Free energy of the attractive lattice gas on the bilayer triangular lattice with two types of bond

The infinite bilayer triangular lattice has sites A and B in each cell (x,y). With a bare letter meaning cell 0, the bonds of type 1 are the translates of A–A(1,0), A–A(0,1), A–A(1,−1) and A–B; those of type 2 are the translates of B–B(1,0), B–B(0,1) and B–B(1,−1). Each site holds n = 0 or 1 particles. The Boltzmann weight has a factor 2^(nᵢnⱼ) for each bond of type 1, (5/4)^(nᵢnⱼ) for each bond of type 2 and (1/10)^nᵢ for each site. Z sums these weights on a box of N sites with free boundaries. Bound p = lim (ln Z)/N, which is −βf per site.

Bounds are rounded outwards (lower ones down, upper ones up). Gaps and percentages come from the printed numbers.

Give the states 0, 1 independent probabilities (4/5, 1/5) on A; (7/8, 1/8) on B. By Gibbs–Bogoliubov, p is at least any state's entropy plus its mean log weight, here 0.438586 + 0.072500 ln 2 + (3/128) ln(5/4) + (13/80) ln(1/10), so p ≥ 0.1198.

Order the sites by y, then x, then letter, and write the weight as a product of one factor W per site, which depends on that site and on a few earlier ones, its shield. Summing over the last site turns its W into a number R(shield), and so on backwards, so each site multiplies Z by between min R and max R. Moving a positive factor from some sites in one W to their translates in another leaves p unchanged, and can make R more even. Each site is numbered 0, and its shield 1, 2, … is the first k of its list, but always includes those before the semicolon, with which it interacts.
A: A(−1,0), A(1,−1), A(0,−1); A(2,−1), B(−1,0), B(1,−1), B(0,−1), A(3,−1), A(−2,0), B(2,−1), A(4,−1)
B: A, B(−1,0), B(1,−1), B(0,−1); B(2,−1), A(−1,0), A(2,−1), A(1,−1), A(3,−1), A(−2,0), B(3,−1)

With nothing moved, only the sites that interact with site 0 matter.
A: W = 2^(n₀n₁ + n₀n₂ + n₀n₃) · (1/10)^n₀, so R(000) = 1 + 1/10 = 11/10, R(001) = R(010) = R(100) = 1 + 1/5 = 6/5, R(011) = R(101) = R(110) = 1 + 2/5 = 7/5, R(111) = 1 + 4/5 = 9/5.
B: W = 2^(n₀n₁) · (5/4)^(n₀n₂ + n₀n₃ + n₀n₄) · (1/10)^n₀, so R(0000) = 1 + 1/10 = 11/10, R(0001) = R(0010) = R(0100) = 9/8, R(0011) = R(0101) = R(0110) = 37/32, R(0111) = 153/128, R(1000) = 6/5, R(1001) = R(1010) = R(1100) = 5/4, R(1011) = R(1101) = R(1110) = 21/16, R(1111) = 1 + 25/64 = 89/64.
Hence 11/10 × 11/10 ≤ e^(2p) ≤ 9/5 × 89/64, and 0.095 ≤ p ≤ 0.459.

At k = 3, move factors from 1 of A to 0 of A; 2 of A to 0 of A; 3 of A to 0 of A; 1 of B to 0 of A; 2 of B to 0 of B and 4 of B to 0 of B.
A: W = 2^(n₀n₁ + n₀n₂ + n₀n₃) · (1/10)^n₀ · (11/8)^(3n₀ − n₁ − n₂ − n₃) · (8/7)^n₀, so R(000) = 1 + 0.297 = 1.297, R(001) = R(010) = R(100) = 0.727 + 0.432 = 1.159, R(011) = R(101) = R(110) = 0.528926 + 0.628571 ≈ 1.157, R(111) = 0.385 + 0.914 = 1.299.
B: W = 2^(n₀n₁) · (5/4)^(n₀n₂ + n₀n₃ + n₀n₄) · (1/10)^n₀ · (7/8)^n₁ · (19/18)^(2n₀ − n₂ − n₄), so R(0000) = 1.111, R(0001) = R(0100) = 1.079, R(0010) = 1 + 0.139 = 1.139, R(0011) = R(0110) = 1.112, R(0101) = 0.898 + 0.156 = 1.054, R(0111) = 1.093, R(1000) = 1.070, R(1001) = R(1100) = 1.060, R(1010) = 1.119, R(1011) = R(1110) = 1.118, R(1101) = 1.059, R(1111) = 1.127.
Hence, rounding outwards, 1.157 × 1.053 ≤ e^(2p) ≤ 1.299 × 1.140, and 0.098 ≤ p ≤ 0.197.

Next, arbitrary moved factors are optimized for each side separately, the lower one by a local search. The upper bound is then the Markov entropy decomposition, which replaces the entropy per site by that of a site given its shield. Gaps are relative to Δ = p + 0.0279, the gain over uniformly random states, which is 0.170 at the midpoint of the best bounds.
k | shield states | p ≥ | p ≤ | gap/Δ | time
3 | 24 | 0.132 | 0.163 | 18% | 0.2 s
4 | 32 | 0.137 | 0.150 | 7.6% | 0.2 s
5 | 64 | 0.137 | 0.149 | 7.1% | 0.3 s
6 | 128 | 0.1378 | 0.1472 | 5.5% | 0.4 s
7 | 256 | 0.1383 | 0.1461 | 4.6% | 0.5 s
8 | 512 | 0.1391 | 0.1456 | 3.8% | 0.8 s
9 | 1,024 | 0.1407 | 0.1432 | 1.5% | 2 s
10 | 2,048 | 0.1408 | 0.1429 | 1.2% | 12 s
11 | 4,096 | 0.1410 | 0.1427 | 1.0% | 29 s

Adding A(−2,0) for A and A(3,−1) for B at k = 9 divides the gap by 2.6. The Bethe approximation, 0.1362, lies 2.8% of Δ below the best lower bound. At k = 8, the upper bound is 0.459 with nothing moved, 0.1793 with one-site factors, 0.1463 with pairs and 0.1456 with triples, as with all factors.

The local distribution that attains the k = 11 upper bound has, uncertified, ⟨nᵢnⱼ⟩ = 0.159 on type 1, ⟨nᵢnⱼ⟩ = 0.025 on type 2 and ⟨nᵢ⟩ = 0.249, against 0.036, 0.016 and 0.163 in the product state. With the weight (1/10)^(nᵢ) changed to w^(nᵢ), the bounds on p are these.
w | product state ≥ | k = 8 ≥ | k = 8 ≤
1/20 | 0.053 | 0.05617 | 0.05640
1/15 | 0.073 | 0.07910 | 0.07992
1/10 | 0.119 | 0.1391 | 0.1456
1/8 | 0.195 | 0.2155 | 0.2220
1/6 | 0.359 | 0.3688 | 0.3706
1/4 | 0.627 | 0.63314 | 0.63366